Stark shift of chloroallene at 10 kV/cm

Treat chloroallene (SMILES C=C=CCl) as a rigid rotor with principal axes a, b and c, ignoring nuclear spin. Its calculated dipole (B3LYP/def2-SVPD) is 1.75 D along the a axis and 0.51 D along the b axis. With no angular momentum about the field, a state is a function of the field's direction n = (x, y, z) in the frame (a, b, c). In GHz, with its rounded rotational constants, a coupling of 0.5034 per D·kV/cm and L = −i n×∇ on the unit sphere,

H = 32.8 L_x² + 2.79 L_y² + 2.62 L_z² − 8.81x − 2.57y.

Bound its lowest eigenvalue E, and how well 10 kV/cm orients the dipole. All claims are about this model, not about experiment.

Bounds, including derived ones and any figure marked "at least", are rounded outwards (lower ones down, upper ones up), and the field term's minimum is rounded down. Gaps and percentages come from the printed bounds.

The field term alone gives E ≥ −9.17721. To use the kinetic energy, take Barta's bound E ≥ min Hψ/ψ with ψ = exp(k·n). The linear part of this local energy is (5.41k_x − 8.81)x + (35.42k_y − 2.57)y, when k_z = 0, and the rest is −32.8(n×k)_x² − 2.79(n×k)_y² − 2.62(n×k)_z². Cancelling the linear part, with k ≈ (1.63, 0.0726, 0), proves E ≥ −7.58. The better choice k = (1, 0.066, 0) has

Hψ/ψ ≈ −3.4x − 0.2323y − 0.0114x² + 0.3458xy − 2.62y² − 2.9329z².

Add 2.933(x² + y² + z² − 1), which is zero, and complete the squares:

2.922(x + 0.05919y − 0.5819)² + 0.3028(y − 0.05127)² + 0.0001232z² − 3.923.

Done in exact fractions, this gives E ≥ −3.923.

From above, k = (1.18, 0.07, 0) has |⟨n⟩| = coth 2|k| − 1/(2|k|) = 0.594856, with |k| = 1.18207, and energy (0.594856/1.18207)(2.705·1.18² + 17.71·0.07² − 8.81·1.18 − 2.57·0.07). Hence E ≤ −3.382.

For a convergent ladder, keep the spherical harmonics up to J, and within the rest replace the field term by its minimum, about −9.17721. That lowers H and leaves only shell J + 1 coupled; higher shells lie above 2.62(J + 2)(J + 3) − 9.17721. At J = 0 the coupled levels solve E = −8.81²/[3(−3.767 − E)] − 2.57²/[3(26.243 − E)], the rest of shell 1 lies at 26.413, and the bound is the least of all these.

J | lower | Ritz (upper) | gap/|E| | time
0 | −7.4 | 0 | 217% | 5 ms
1 | −3.68 | −3.09 | 17% | 4 ms
2 | −3.414 | −3.401 | 0.38% | 4 ms
3 | −3.41041 | −3.41029 | 0.0035% | 5 ms
4 | −3.4103842 | −3.4103837 | 1.5×10⁻⁵% | 6 ms
5 | −3.4103842 | −3.4103841 | 2.9×10⁻⁶% | 9 ms

So the exponentials miss E by 15% from below and 0.83% from above, and the ladder passes them at J = 1 and J = 2. Second-order perturbation theory, −(8.81²/5.41 + 2.57²/35.42)/3 = −4.84, is too low by at least 1.4. Harmonic libration about the field, with quanta 6.935 and 9.716, gives half their sum less 9.17721, or −0.852, too high by at least 2.5. Taken alone, the dipole along a gives [−3.3654, −3.3653] and the dipole along b gives [−0.062114, −0.062113]; their sum is too low by at least 0.017.

E is concave in the field, and its slope against the relative field is −√(8.81² + 2.57²)⟨cos⟩, for the angle between dipole and field. At 9.9 and 10.1 kV/cm it is at least −3.35704 and −3.46393, against at most −3.41038 midway. So (−3.35704 + 3.41038)/0.01 ≤ √(8.81² + 2.57²)⟨cos⟩ ≤ (−3.41038 + 3.46393)/0.01, and for chloroallene ⟨cos⟩ lies in [0.5812, 0.5836]. The last Ritz state has ⟨n⟩ = (0.596, 0.035, 0), uncertified, for a dipole along (0.96, 0.28, 0). The next eigenvalue of this H, 5.41 above E without a field, lies in [6.754796, 6.754797] by the last row's matrices, which is 10.1651 to 10.1652 above it.

Gaps and ratios use the printed bounds unless stated. Intermediate decimals and uncertified values are each rounded from full precision. The comparisons with E use the table's best bounds, which are tighter than the worked exponentials'.